11 repelling beads joined by 14 springs

Classical beads a to k move in a plane. Each of the springs ab, ah, bc, bi, bk, cd, de, dj, ef, fg, fj, fk, gh, hi has the energy r²/2, and each of the 55 pairs of beads adds −ln r, r being their distance. Springs can cross. Enclose the lowest energy E₀.

Bounds are rounded outwards (lower ones down, upper ones up), the best c down, and energies in other dimensions up. Unless stated otherwise, gaps come from the printed bounds, and shares of the gap are rounded so that they add up.

For any w > 0, −ln r ≥ m(w) − wr²/2 with m = (1 + ln w)/2, and equality at w = 1/r². Giving each pair a weight w leaves Σ m(w) plus a quadratic form in the positions, with the matrix Ω = L − L(w), where L is the springs' graph Laplacian and L(w) that of the weights. So Ω ⪰ 0 proves E₀ ≥ Σ m(w).

Equal weights. The degrees are 2, 4, 2, 3, 2, 4, 2, 3, 2, 2, 2, and det(λ − L) = λ(λ − 2)³(λ³ − 11λ² + 36λ − 33)(λ⁴ − 11λ³ + 38λ² − 43λ + 14). Its lowest nonzero root, 0.5603, must cover the eigenvalue 11w of L(w), so w = 0.05093 (rounded down) and E₀ ≥ −54.38.

Paths. There are 14, 21, 14, 6 pairs at graph distances D = 1, 2, 3, 4. Try w = c/D². By Cauchy–Schwarz a pair's r² is at most D times the sum of r² along a shortest path, so it loads each spring there by c/D, shared equally among such paths. The loads, divided by c, are
bc fg: 1 + 4/2 + (14/3)/3 + (73/30)/4 = 5.1639
bk fk: 1 + 4/2 + (11/3)/3 + (23/15)/4 = 4.6056
cd gh: 1 + 3/2 + 4/3 + (67/30)/4 = 4.3917
ab bi ef fj: 1 + 3/2 + (8/3)/3 + (107/60)/4 = 3.8347
ah de dj hi: 1 + 2/2 + (5/3)/3 + (67/60)/4 = 2.8347
Loads up to 1 keep Ω ⪰ 0, so c ≈ 0.1937. The unrounded c gives m ≈ −0.3208, −1.0140, −1.4195, −1.7071 and E₀ ≥ −55.91. Testing Ω directly allows c = 0.2846, for −45.32.

Free weights. E is convex in the Gram matrix of the beads, so its minimum in 10 dimensions is easy to find, and its unrounded distances give the best w, here rounded down.
pairs | D | r | w | m | r in 2D
ab bi ef fj | 1 | 1.943 | 0.264 | −0.1659 | 1.47–2.33
ah de dj hi | 1 | 1.510 | 0.438 | 0.0872 | 1.15–1.81
bc fg | 1 | 2.586 | 0.149 | −0.4519 | 2.57
bk fk | 1 | 1.854 | 0.29 | −0.1189 | 1.86
cd gh | 1 | 2.295 | 0.189 | −0.3330 | 2.29
ac ci eg gj | 2 | 4.440 | 0.0507 | −0.9909 | 4.02–4.89
ag ce cj gi | 2 | 3.343 | 0.0894 | −0.7073 | 3.36–3.56
ai ej | 2 | 1.451 | 0.474 | 0.1267 | 1.07
ak ek ik jk | 2 | 3.304 | 0.0915 | −0.6957 | 3.12–3.60
bd fh | 2 | 4.458 | 0.0503 | −0.9949 | 4.44
bf | 2 | 3.654 | 0.0749 | −0.7958 | 3.72
bh df | 2 | 2.449 | 0.166 | −0.3979 | 2.42
ck gk | 2 | 2.220 | 0.202 | −0.2997 | 2.16
ad di eh hj | 3 | 6.193 | 0.026 | −1.3248 | 5.90–6.57
af be bj fi | 3 | 4.941 | 0.0409 | −1.0983 | 4.92–5.24
bg cf | 3 | 3.072 | 0.105 | −0.6269 | 3.10
ch dg | 3 | 4.822 | 0.0429 | −1.0744 | 4.77
dk hk | 3 | 3.132 | 0.101 | −0.6463 | 3.05
ae aj ei ij | 4 | 6.475 | 0.0238 | −1.3690 | 6.24–7.20
cg | 4 | 4.334 | 0.0532 | −0.9668 | 4.32
dh | 4 | 6.186 | 0.0261 | −1.3229 | 6.10
Ω has the diagonal 0.478, 2.555, 0.979, 1.497, 0.478, 2.555, 0.979, 1.497, 0.478, 0.478, 0.448, and exact elimination finds only the positive pivots 0.478, 1.42, 0.553, 0.432, 0.09, 0.103, 0.03, 0.008, 0.003, 0.003. So E₀ ≥ −37.78. Weights of 14 digits (<0.01 s) give −37.71, and with the best of 150 descents in 2D,
−37.71 ≤ E₀ ≤ −37.01.

Relative to the spring energy, which the virial theorem fixes at 27.5, the gap is 63% with equal weights, 69% with paths, 30% with the best c and 2.5% with free weights. The relaxed optimum spans 5 dimensions (numerically), with Σx² = 63.9, 12.2, 1.05, 1.05, 0.203 along its principal axes. The trial has Σx² = 66.9, 13.3. Of the gap, from unrounded values, 4.8% is the quadratic form Ω, and the tangents lose 95.2%, led by the rows of ab (29.3%), ah (28.8%) and ai (21.6%). The best energies found in 1D (−26.29) and in 3D (−37.70) obey the same bound.